Ground state of 25 particles with the Coulomb repulsion 1/r on an open cylinder

25 identical classical particles lie on the cylinder ρ = 1, 0 ≤ z ≤ 2 (ρ is the distance from the z axis). Each of the 300 pairs adds v = 1/r, with r the straight-line distance. Enclose the lowest energy E₀ over all configurations.

Bounds, including the cost of any other n, are rounded outwards (lower ones down, upper ones up). Gaps come from the printed bounds.

The tangent in r² at r = 2.04 gives v ≥ 0.73529 − 0.058896r² (rounded outwards). All points lie in a ball of squared radius 2, so Σ_pairs r² ≤ 1250, and E₀ ≥ 146.9. A regular 25-gon at ρ = 1 has the distances 0.251, 0.497, 0.736, 0.964, 1.176, 1.369, 1.541, 1.689, 1.81, 1.902, 1.965, 1.996. Unrounded, they give v = 3.99, 2.01, 1.36, 1.04, 0.851, 0.730, 0.649, 0.592, 0.553, 0.526, 0.509, 0.501, so E₀ ≤ 333.

The best of 600 numerical descents (point group D5h), with its particles grouped by place on the meridian, and with distances and energies from the unrounded positions:
particles | ρ | z | azimuths φ (°) | nearest r | Σv within
10 | 1 | 0 | 0 36 72 108 144 180 216 252 288 324 | 0.614 | 38.6252
5 | 1 | 1 | 18 90 162 234 306 | 1.048 | 6.8819
10 | 1 | 2 | 0 36 72 108 144 180 216 252 288 324 | 0.614 | 38.6252
Pairs between rows add 32.1298 (1 with 2), 41.7313 (1 with 3), 32.1298 (2 with 3). The total, verified and rounded up, gives E₀ ≤ 190.1232.

Let K(x, x′) = Σ_m K_m(s, s′) cos m(φ − φ′), s being the place on the meridian. If each K_m is a positive semidefinite form in a few functions of s, then Σ_ij K, with i = j included, is a sum of squares. Subtracting it and sharing the one-body terms among the pairs gives E₀ ≥ 300 min [v − 2K(x, x′) + W(x) + W(x′)] with W = −K(x, x)/24. With functions adapted to the trial configuration above, a semidefinite program picks K at sampled positions, and the minimum is then bounded rigorously on small cells that cover all positions. Its dual, the relaxed optimum, is a pair distribution that no configuration need have. The table gives its (uncertified) particle count and mean z in zones cut midway between the rows above. Gaps are relative to 25a|v′(a)| = 40.7, with a = 0.614 the median nearest distance.
functions for m = 0, 1, … | relaxed optimum | lower bound | gap | seconds
4 3 2 | 11.5 at ≈0, 2.05 at 1, 11.45 at 2 | 174.7 | 38% | 6.9
5 4 3 3 2 | 10.49 at ≈0, 4.02 at 1, 10.49 at 2 | 184.46 | 14% | 6.9
7 5 5 5 4 3 3 | 9.91 at ≈0, 5.17 at 1, 9.92 at 2 | 189.343 | 1.9% | 9.4
9 7 7 7 7 6 6 5 4 3 | 9.76 at ≈0, 5.49 at 1, 9.75 at 2 | 190.0569 | 0.16% | 13
11 10 9 9 9 9 8 8 7 6 5 4 3 | 9.77 at ≈0, 5.46 at 1, 9.77 at 2 | 190.0608 | 0.15% | 18

A harmonic costs nothing on a thin ring where its own sum vanishes. On the trial's first row of 10, the unrounded angles give Σ_ij cos m(φ − φ′) = 0, 0, 0, 0, 0.01, 0, 0, 0, 0, 99.96, 0, 0 for m = 1 to 12. Of the best kernel's gap of 0.0624 (with shares from unrounded values), 68% is the trial's Σ_ij K, led by m = 0 (63%) and m = 10 (5%). Passing from sampled positions to whole cells loses 14%, and the rest is pairs above the minimum.

The number n of particles with 0.5 < z < 1.5 is 5 in the trial and 5.46 in the best kernel's relaxed optimum. Once n is fixed, pairs with two, one or no particles there can have separate minima. For n = 5 a new kernel gives 10 × 0.5756383 + 100 × 0.6333332 + 190 × 0.6369793 ≥ 190.1157. One more kernel is made for n = 0 to 4 together and one for n = 6 to 25 together (51 s in all), and each n takes the best bound from any kernel, the earlier ones included:
n | E, at least
0 to 2 | 191.4174
3 | 190.9699
4 | 190.4234
5 | 190.1157
6 | 190.1252
7 | 190.4071
8 to 25 | 190.7009
Every ground state thus has n = 5, and any other n costs at least 0.002 more. In all, 190.1157 ≤ E₀ ≤ 190.1232, a gap of 0.018% against the tangent's 106%.